Rydberg blockade on a 7-site patch of the maple-leaf lattice, at detuning Δ = 2

7 atoms sit on a triangular grid of spacing 1 (dots are empty):
 .   1
   2   3
 .   4
   .   5
 6   7
A radius of 1.3 blockades 8 pairs: 1–2, 1–3, 2–3, 2–4, 3–4, 4–5, 5–7, 6–7. No such pair may be doubly excited. In units of half the Rabi frequency, H = −Σ σˣᵢ − Δk on the allowed configurations, where k counts excited atoms and Δ = 2. Bound the lowest energy E₀.

Bounds, including those on Hψ/ψ, ⟨k⟩ and the cliques' levels, are rounded outwards (lower ones down, upper ones up). Widths come from the printed bounds.

Keeping the blockade only inside the cliques {1,2,3}, {4,5}, {6,7} enlarges the space, which can only lower the energy. Each clique is then a superatom whose drive grows as √size, with lowest level −(2 + √(4 + 4×3))/2 = −3 and −(2 + √(4 + 4×2))/2 > −2.733, so E₀ ≥ −3 − 2×2.733 = −8.466.

Off-diagonal elements are ≤ 0, so E₀ ≥ min Hψ/ψ for any ψ > 0 (Barta). The N(k) configurations with k excitations leave at most F(k) atoms free to be excited. Take ψ = 1ᵏ. Then Hψ/ψ (last column) is lowest for an excited set that leaves the most free:
k | N | such a set | its free atoms | F | −k − 2k − F ≥
0 | 1 | {} | {1…7} | 7 | −7
1 | 7 | {6} | {1…5} | 5 | −8
2 | 13 | {5,6} | {1,2,3} | 3 | −9
3 | 5 | {1,4,6} | {} | 0 | −9
So this ψ gives E₀ ≥ −9.00. From above, ψ = 1.6ᵏ weights the rows by N×2.56ᵏ ≈ 1, 17.9, 85.2, 83.9. The unrounded weights give ⟨k⟩ ≥ 2.340, so E₀ ≤ −(2 + 2/1.6)⟨k⟩ ≤ −7.60.

Now let ψ be any function of k. Barta gives E₀ ≥ −8.84 if every ratio r(k) = ψ(k+1)/ψ(k) has F(k)r(k) ≤ 8.84 − 2k − k/r(k−1). Rounding each down:
  r(0) = 8.84/7 → 1.262
  r(1) = (8.84 − 2 − 1/1.262)/5 → 1.209
  r(2) = (8.84 − 4 − 2/1.209)/3 → 1.061
and finally 8.84 − 6 − 3/1.061 ≈ 0.012 ≥ 0. This is a tridiagonal eigenproblem with squared off-diagonals (k+1)F(k) = 7, 10, 9. Rayleigh's upper bound replaces F(k) by its mean (k+1)N(k+1)/N(k), giving 7, 2²×13/7 ≈ 7.43, 3²×5/13 ≈ 3.46.

Or each excited atom brings its own factor:
atoms | neighbours | factor | true occupation ≈
6 | 6: {7} | 1.44 | 0.78
1 | 1: {2,3} | 1.18 | 0.44
5 | 5: {4,7} | 1.44 | 0.61
7 | 7: {5,6} | 1.25 | 0.05
2, 3 | 2: {1,3,4} | 0.94 | 0.16
4 | 4: {2,3,5} | 1.25 | 0.19
Of the 26 configurations, none is worse than the first of these three:
  {2,5,6} excited, none free: −6 − 1/0.94 − 2/1.44 ≥ −8.453
  {5,6} excited, {1,2,3} free: −4 − 2/1.44 − 1.18 − 2×0.94 ≥ −8.449
  {1,4,7} excited, none free: −6 − 1/1.18 − 2/1.25 ≥ −8.448
So E₀ ≥ −8.453, against −9.00 with one factor.

Barta's and Rayleigh's bounds, each optimized separately, with parameters counted after symmetry and widths relative to the 1.9568 that driving provably gains below −6:
  ψ(k), from the two tridiagonal eigenvalues (3 parameters): [−8.8328, −7.6563], 60%
  a factor per excited atom (6 parameters): [−8.4482, −7.9121], 27%
  × a function of k (8 parameters): [−8.3590, −7.9143], 23%
  × a factor per free atom (12 parameters): [−8.0438, −7.9524], 4.7%
  eigenvector (all 26 configurations): [−7.9569, −7.9568]

Eigenvectors also give E₀ ≥ −7.3703 at Δ = 1.75 and −8.5639 at 2.25. By concavity in Δ, the ground state's ⟨k⟩ lies between 4(7.9568 − 7.3703) = 2.346 and 4(8.5639 − 7.9568) = 2.4284. So a measurement finds one of the 5 maximum independent sets with probability ≥ ⟨k⟩ − 2 ≥ 0.346 (numerically 0.51).